Deep tunnelling of CD₃ in pyruvic acid

The CD₃ group of pyruvic acid (SMILES CC(=O)C(=O)O), with the dihedrals O(terminal)–C–C–O near 180° and O–C–O–H near 0°, turns about its C–C bond. In cm⁻¹, on 2π-periodic functions,

H = −2.75 d²/dφ² + V, V = 387(1 − cos 3φ)/2 − 3(1 − cos 6φ)/2.

V was fitted to MP2/def2-TZVP energies along a relaxed scan, and F = 2.75 comes from the reduced moment of inertia; the rounded numbers define H.

The ground state, of energy E₀, has period 2π/3. The lowest level whose state gains a phase exp(2πi/3) over that angle lies higher by δ. Bound δ without subtracting two energies. All claims are about this model, not about experiment.

Bounds on E₀, δ and the integrals M and R are rounded outwards (lower ones down, upper ones up), but the tabulated q± and ψ± to the nearest. Ratios, percentages and bounds on δ come from the printed numbers.

Put θ = 3φ, let ψ be the ground state, and write M = ∫ψ² dθ and R = ∫ψ⁻² dθ over one period. Write the other state as fψ, with f(θ + 2π) = exp(2πi/3)f(θ). Then δ = min 24.75∫ψ²|f′|²/∫ψ²|f|². Over any period f changes by √3|f|, so by Cauchy–Schwarz 3|f|² ≤ R∫ψ²|f′|², and δ ≥ 74.25/(MR). Since 4·3 < 387, V rises all the way from θ = 0 to π, and ψ falls. Now try f = 1 + (exp(2πi/3) − 1)t, with t(θ) = R⁻¹∫₀^θ ψ⁻². It has |f|² = 1 − 3t(1 − t), and ψ²t ≤ θ/R up to π, so ∫ψ²|f|² ≥ M − 3π²/R and δ ≤ 74.25/(MR − 3π²).

A rough E₀ is enough. With c = cos θ, exp(1.8c) has local energy 110.31 − 148.95c + 83.19c² ≥ 43.6, which is Barta's lower bound. The state cos^6(θ/2) has ⟨c⟩ = 6/7 and energy 24.75·6²/44 + 387/14 − 3·13/(7·8) ≈ 20.25 + 27.64 − 0.70. So 43.6 ≤ E₀ ≤ 47.2.

Start at the barrier top with ψ = 1, ψ′ = 0, and follow ψ″ = qψ, q = (V − E₀)/24.75, into the well. By Sturm's comparison a larger q makes ψ larger. On 6 steps of 30°, use q₊ = (max V − 43.6)/24.75 or q₋ = (min V − 47.2)/24.75, with values of ψ± at each step's end:

θ | V | q₋ | q₊ | ψ₋ | ψ₊
180° to 150° | 387.0 to 360.3 | 12.65 | 13.87 | 3.30 | 3.59
150° to 120° | 360.3 to 288.0 | 9.729 | 12.80 | 17.6 | 23.3
120° to 90° | 288.0 to 190.5 | 5.790 | 9.875 | 70.6 | 129
90° to 60° | 190.5 to 94.5 | 1.911 | 5.935 | 189 | 525
60° to 30° | 94.5 to 25.2 | −0.8899 | 2.057 | 316 | 1430
30° to 0° | 25.2 to 0.0 | −1.907 | −0.7445 | held | 2460

The first entries are cosh(3.557π/6) and cosh(3.725π/6). ψ₋ is held constant from the step on which it would turn down, since the true ψ keeps rising. Integrating exactly, M ≤ 2∫ψ₊² ≤ 5280000 and R ≤ 2∫ψ₋⁻² ≤ 0.565, which already proves δ ≥ 2.48×10⁻⁵ cm⁻¹. The table refines the steps, and its starred rows use 46.705 ≤ E₀ ≤ 46.706, from 11 plane waves and a Schur complement.

steps | M | R | δ | upper/lower | time
6 | [194000, 5280000] | [0.537, 0.565] | [2.48×10⁻⁵, 0.000713] | 29 | 1 ms
20 | [668000, 1980000] | [0.5386, 0.5455] | [6.87×10⁻⁵, 0.000207] | 3.0 | 3 ms
100 | [979000, 1380000] | [0.5395, 0.5432] | [9.90×10⁻⁵, 0.000141] | 1.42 | 7 ms
500 | [1050000, 1280000] | [0.5397, 0.5429] | [0.000106, 0.000132] | 1.25 | 40 ms
2500 | [1070000, 1270000] | [0.5398, 0.5428] | [0.000107, 0.000129] | 1.21 | 200 ms
2500* | [1094400, 1102800] | [0.542354, 0.542384] | [0.00012413, 0.00012511] | 1.0079 | 200 ms
20000* | [1098000, 1099200] | [0.5423668, 0.5423712] | [0.00012454, 0.00012469] | 1.0012 | 1.4 s

At 2500 steps the rough E₀ accounts for 96% of ln(upper/lower). In the end E₀ is known to 0.001 cm⁻¹ and δ to 1.5×10⁻⁷, or 0.12% of itself; subtraction would need both levels to 9 digits (uncertified, it gives 0.00012461). Half a tunnelling period of the CD₃ group in pyruvic acid is about 1.3×10⁻⁷ s. Mathieu's deep-well formula 148.5·√(2/π)·s^(3/4)·exp(−4√s), with s = 387/24.75 ≈ 15.6364 and the term −3(1 − cos 6φ)/2 ignored, gives 0.000126, or 1.01 times the lower bound.

Gaps and ratios use the printed bounds unless stated. Intermediate decimals and uncertified values are each rounded from full precision. The final bounds are the row with 20000 steps, and the worked staircase is the first row.